Ground-state bootstrap of a Kerr oscillator with two- and four-photon driving

A bosonic mode a has, with no cut-off on the number of quanta,
  H = 0.25a†³a³ + 0.5a†²a² − 3a†a − 3(a†² + a²) − 0.25(a†⁴ + a⁴).
Bound its lowest eigenvalue E₀ on both sides.

Bounds, including derived ones, are rounded outwards (lower ones down, upper ones up). Widths and growth factors come from the printed numbers, and keep two significant digits.

Means are taken in a ground state, averaged over a → −a and complex conjugation, so they are real. The equation of motion is
  [a, H] = 0.75a†²a³ − a†³ + a†a² − 6a† − 3a
For y(m, n) = ⟨a†ᵐaⁿ⟩, stationarity is the recursion
  0.75(m − n) y(m + 2, n + 2) + n y(m + 3, n − 1) + 0.25(m − n)(3m + 3n + 1) y(m + 1, n + 1) − m y(m − 1, n + 3) + 1.5n(n − 1) y(m + 2, n − 2) + 6n y(m + 1, n − 1) + 0.25(m − n)(m² + mn + n² − m − n − 12) y(m, n) − 6m y(m − 1, n + 1) − 1.5m(m − 1) y(m − 2, n + 2) + n(n − 2)(n − 1) y(m + 1, n − 3) + 3n(n − 1) y(m, n − 2) − 3m(m − 1) y(m − 2, n) − m(m − 2)(m − 1) y(m − 3, n + 1) + 0.25n(n − 3)(n − 2)(n − 1) y(m, n − 4) − 0.25m(m − 3)(m − 2)(m − 1) y(m − 4, n) = 0
Some of its first cases, as ⟨[O, H]⟩ = 0, are
  O = a²: 1.5⟨a†²a⁴⟩ + 1.5⟨a†a³⟩ − 8⟨a²⟩ − 12⟨a†a⟩ − 6 = 0
  O = a†a³: 1.5⟨a†³a⁵⟩ + ⟨a⁶⟩ + 3.5⟨a†²a⁴⟩ + 6⟨a⁴⟩ − 10.5⟨a†a³⟩ − 18⟨a†²a²⟩ − 6⟨a²⟩ − 18⟨a†a⟩ = 0
  O = a⁴: 3⟨a†²a⁶⟩ + 13⟨a†a⁵⟩ − 4⟨a†³a³⟩ − 24⟨a†a³⟩ − 18⟨a†²a²⟩ − 36⟨a²⟩ − 24⟨a†a⟩ − 6 = 0
  O = a†a⁵: 3⟨a†³a⁷⟩ + ⟨a⁸⟩ + 19⟨a†²a⁶⟩ − 5⟨a†⁴a⁴⟩ + 6⟨a⁶⟩ + 13⟨a†a⁵⟩ − 30⟨a†²a⁴⟩ − 30⟨a†³a³⟩ − 60⟨a†a³⟩ − 60⟨a†²a²⟩ − 30⟨a†a⟩ = 0
No operator lowers the ground energy, so ⟨O†[H, O]⟩ ≥ 0:
  O = a: −0.75⟨a†³a³⟩ + ⟨a⁴⟩ − ⟨a†²a²⟩ + 6⟨a²⟩ + 3⟨a†a⟩ ≥ 0
  O = a†: 0.75⟨a†³a³⟩ − ⟨a⁴⟩ + 3.25⟨a†²a²⟩ − 6⟨a²⟩ − ⟨a†a⟩ − 3 ≥ 0
  O = a†a: 4⟨a⁴⟩ + 12⟨a²⟩ ≥ 0
  O = a²: −1.5⟨a†⁴a⁴⟩ + 2⟨a†a⁵⟩ − 3.5⟨a†³a³⟩ + 3⟨a⁴⟩ + 12⟨a†a³⟩ + 5⟨a†²a²⟩ + 6⟨a²⟩ ≥ 0
  O = a†²: 1.5⟨a†⁴a⁴⟩ − 2⟨a†a⁵⟩ + 15.5⟨a†³a³⟩ − 7⟨a⁴⟩ − 12⟨a†a³⟩ + 34⟨a†²a²⟩ − 30⟨a²⟩ + ⟨a†a⟩ − 10 ≥ 0

For a short certificate, H equals −21.3 + Σ v†Gv, where the positive pivots of G's Gaussian elimination show that it is a sum of squares:
  v = (a², a†a, a†², 1), G = [0.76506, 0.49851, −0.1422, −3.981; 0.49851, 0.3268, −0.09339, −2.5986; −0.1422, −0.09339, 0.02678, 0.74158; −3.981, −2.5986, 0.74158, 20.73794], pivots ≈ 0.77, 0.0020, 7.7×10⁻⁵, 0.012
    v†Gv = −0.1422(a†⁴ + a⁴) + 0.40512(a†³a + a†a³) + 1.11864a†²a² − 3.4262(a†² + a²) − 4.76328a†a + 20.7915
  v = (a³, a†a², a†²a, a, a†), G = [0.02761, 0.04244, 0, −0.1329, −0.1078; 0.04244, 0.2095, −0.04244, −0.4666, −0.2657; 0, −0.04244, 0.01289, 0.07836, 0.02675; −0.1329, −0.4666, 0.07836, 1.122, 0.6919; −0.1078, −0.2657, 0.02675, 0.6919, 0.5085], pivots ≈ 0.028, 0.14, 4.0×10⁻⁴, 0.0018, 2.0×10⁻⁴
    v†Gv = 0.25a†³a³ − 0.1078(a†⁴ + a⁴) − 0.40512(a†³a + a†a³) − 0.61864a†²a² + 0.4262(a†² + a²) + 1.76328a†a + 0.5085
So E₀ ≥ −21.3.

By themselves, squares O†O with O above degree 3 add nothing, since their leading terms can't cancel. They count in the rows that impose both ⟨O†O⟩ ≥ 0 and ⟨O†[H, O]⟩ ≥ 0. The table has the least and greatest ⟨H⟩ that the constraints allow, for all O up to a degree, from exactly checked semidefinite duals. The width between them is relative to 0.371, the best upper bound's gain over the best coherent state, whose energy is about −20.785.

constraints | free moments | lower | upper | width | seconds
squares only | 9 | −21.201 | none | — | 0.02
both, degree 3 | 12 | −21.201 | −13.745 | 20 | 0.05
both, degree 4 | 15 | −21.177 | −21.023 | 0.42 | 0.06
both, degree 5 | 18 | −21.155815 | −21.1504 | 0.015 | 0.1
both, degree 6 | 21 | −21.155780271 | −21.1527 | 0.0083 | 0.2
both, degree 7 | 24 | −21.155780269 | −21.1544 | 0.0037 | 0.4
both, degree 8 | 27 | −21.155780269 | −21.155780268 | 2.7×10⁻⁹ | 0.7

A trial state with 70 oscillator states gives E₀ ≤ −21.155780268. With constraints left out at degree 5, each bound's distance from the opposite end of the best interval, [−21.155780269, −21.155780268], grows by the factor in brackets:

restriction | lower | upper
O above degree 3 only annihilates | −21.186 (×870) | −20.626 (×98)
O above degree 3 has at most one creation operator | −21.1644 (×250) | −20.938 (×40)
⟨O†[H, O]⟩ ≥ 0 only to degree 4, stationarity kept | −21.15603 (×7.2) | −21.134 (×4.0)
⟨O†O⟩ only to degree 4 | −21.1590 (×93) | −21.1481 (×1.4)

With ⟨H⟩ at most the trial state's energy, the constraints bound other means, beside uncertified values.

mean of | certified at degree 5 | an optimum with squares only
a†a | [3.63576, 3.63589] | 3.64
a†²a² | [12.33217, 12.33280] | 12.35
a†² + a² | [6.94864, 6.94888] | 6.95

The best coherent state, rounded to a = 1.9, gives E₀ ≤ −20.728. On the Fock states |1⟩, |3⟩, |5⟩, |7⟩, |9⟩,
  H = [−3, −3√6, −0.5√30, 0, 0; −3√6, −4.5, −6√5, −0.5√210, 0; −0.5√30, −6√5, 10, −3√42, −3√21; 0, −0.5√210, −3√42, 52.5, −18√2; 0, 0, −3√21, −18√2, 135],
and the vector (0.53, 1, 0.75, 0.34, 0.12) gives E₀ ≤ −20.87. The ratio ⟨a†²a²⟩/⟨a†a⟩² is in [0.9328, 0.9330], so the number distribution is narrower than Poisson's.